A sum of squares for three coupled anharmonic coordinates

A particle in three dimensions has H = −∇² + V with V = 9x²y² + 9y⁴ + x²/4 − xz/2 − y²/4 + 4z² (ħ²/2m = 1). E₀ is its lowest energy. Enclose E₀ between a sum of squares and a Gaussian.

Bounds are rounded outwards (lower ones down, upper ones up). Gaps and percentages come from the rounded numbers as printed.

For any real vector field W, H = ΣAᵢ†Aᵢ + U with Aᵢ = ∂ᵢ + Wᵢ and U = V + div W − |W|². So E₀ ≥ min U.

W = (2x/5, 2y/5, 2z/5) has div W = 6/5 and |W|² = 4x²/25 + 4y²/25 + 4z²/25, so
  U = 9x²y² + 9y⁴ + 9x²/100 − xz/2 − 41y²/100 + 96z²/25 + 6/5
    = 9(y² − 47/600)² + 9x²y² + (9/100)(x − 25z/9)² + y² + 2831z²/900 + 45791/40000
and E₀ ≥ 45791/40000 > 1.14.

W = (2x/5, 2y, 9z/5) has div W = 21/5 and |W|² = 4x²/25 + 4y² + 81z²/25, so
  U = 9x²y² + 9y⁴ + 9x²/100 − xz/2 − 17y²/4 + 19z²/25 + 21/5
    = 9(y² − 1/4)² + 9x²y² + (9/100)(x − 25z/9)² + y²/4 + 59z²/900 + 291/80
and E₀ ≥ 291/80 > 3.63.

Upper bound. Let ψ² be Gaussian with covariance C = [[α, 0, κ], [0, β, 0], [κ, 0, δ]] and mean 0, so that its kinetic energy is tr C⁻¹/4. Here ⟨V⟩ = 9αβ + 27β² + α/4 − κ/2 − β/4 + 4δ. With α = 2/5, β = 3/20, δ = 3/10 and κ = 1/50, E₀ ≤ (375/598 + 5/3 + 250/299) + (27/50 + 243/400 + 1/10 − 1/100 − 3/80 + 6/5) = 49603/8970 < 5.53.

So 3.63 ≤ E₀ ≤ 5.53, a gap of 35% of the zero-point energy (5.43). Numerically (uncertified) E₀ ≈ 5.426. On the same scale the lower bounds 1.14 and 3.63 miss it by 79% and 33%, and the upper by 1.9%.